Laser alignment of 2,6-difluoroaniline at 3 GW/cm²

Treat 2,6-difluoroaniline (SMILES Nc1c(F)cccc1F) as a rigid rotor with polarizabilities 13.16, 15.55 and 7.03 Å³ along its principal axes of inertia a, b and c (B3LYP/def2-SVPD), in a linearly polarized, nonresonant laser. With no angular momentum about the polarization, a state is a function of the polarization's direction n = (x, y, z) in that frame. In GHz, with L = −i n×∇ on the unit sphere, rounded rotational constants, a coupling of 0.3163 per Å³·GW/cm² and an isotropic shift dropped,

H = 2.32 L_x² + 1.75 L_y² + 0.996 L_z² − 5.82x² − 8.08y².

Ignoring nuclear spin, bound the ground level E, the distance δ to the lowest level that is odd under n → −n, and the alignment ⟨y²⟩. All claims are about this model, not about experiment.

Bounds, including derived ones, are rounded outwards (lower ones down, upper ones up). Percentages come from the printed numbers.

Write X = x², Y = y² and Z = z², so that X + Y + Z = 1. Since ‖(iL_x − w·yz)ψ‖² ≥ 0, L_x² ≥ w(Z − Y) − w²YZ for any real w, and cyclically for the other axes. The choices w = (−1.112, 0.769, 0.68) give

2.32 L_x² ≥ −2.57984(Z − Y) − 2.86878208YZ,
1.75 L_y² ≥ 1.34575(X − Z) − 1.03488175ZX,
0.996 L_z² ≥ 0.67728(Y − X) − 0.4605504XY,

so H ≥ U ≈ −5.1515X − 4.8229Y − 3.9256Z − 2.8688YZ − 1.0349ZX − 0.4606XY. A quadratic on a triangle is lowest at a corner, or at a stationary point of an edge or of the inside. The corners give −5.1515, −4.8229 and −3.9256, and the stationary points −5.1616 at (0, 0.656, 0.344), −5.1610 at (0.857, 0.143, 0) and −5.1617 at (0.226, 0.521, 0.253). Hence E ≥ −5.162, where the potential alone gives −8.08.

The table shows what each square is worth, with the other w's optimized again. If the w's add to zero, U is the local energy of the exponential of a quadratic form, as in Barta's method. Slack is the distance to the best upper bound below, −4.9790140, relative to the zero-point energy 3.10.

choice | bound | slack
all three free | −5.162 | 5.9%
sum zero: (−1.143, 0.636, 0.507) | −5.213 | 7.5%
without 2.32 L_x² | −6.27 | 42%
without 1.75 L_y² | −5.516 | 17%
without 0.996 L_z² | −5.396 | 13%

From above, a constant has energy −13.9/3, so E ≤ −4.633, too high by 11% of the zero-point energy. To converge, keep the spherical harmonics of one parity up to degree J (Ritz's upper bound), and among the rest replace the potential by −8.08. That lowers H and leaves only degree J + 2 coupled, while higher degrees lie above 0.996(J + 4)(J + 5) − 8.08.

J (even, odd) | E | odd level | δ | time
0, 1 | [−5.13, −4.63] | [−2.85, −2.69] | [1.78, 2.44] | 8 ms
2, 3 | [−4.9793, −4.9770] | [−2.81849, −2.81818] | [2.1585, 2.1612] | 10 ms
4, 5 | [−4.9790159, −4.9790140] | [−2.81846376, −2.81846362] | [2.16055, 2.16056] | 10 ms

This passes the three squares at J = 0. Without the laser δ would be 2.746, so it is now 0.79 of that. E is concave in the coefficient 8.08 of −y², with slope −⟨y²⟩. It is at least −4.94601 at 8 and −5.01219 at 8.16, and at most −4.97901 midway. So (−4.94601 + 4.97901)/0.08 ≤ ⟨y²⟩ ≤ (−4.97901 + 5.01219)/0.08, and the b axis of 2,6-difluoroaniline has 0.4125 ≤ ⟨y²⟩ ≤ 0.4148. The last Ritz state has means (0.336, 0.414, 0.251) for (X, Y, Z), uncertified.

Gaps and ratios use the printed bounds unless stated. Intermediate decimals and uncertified values are each rounded from full precision.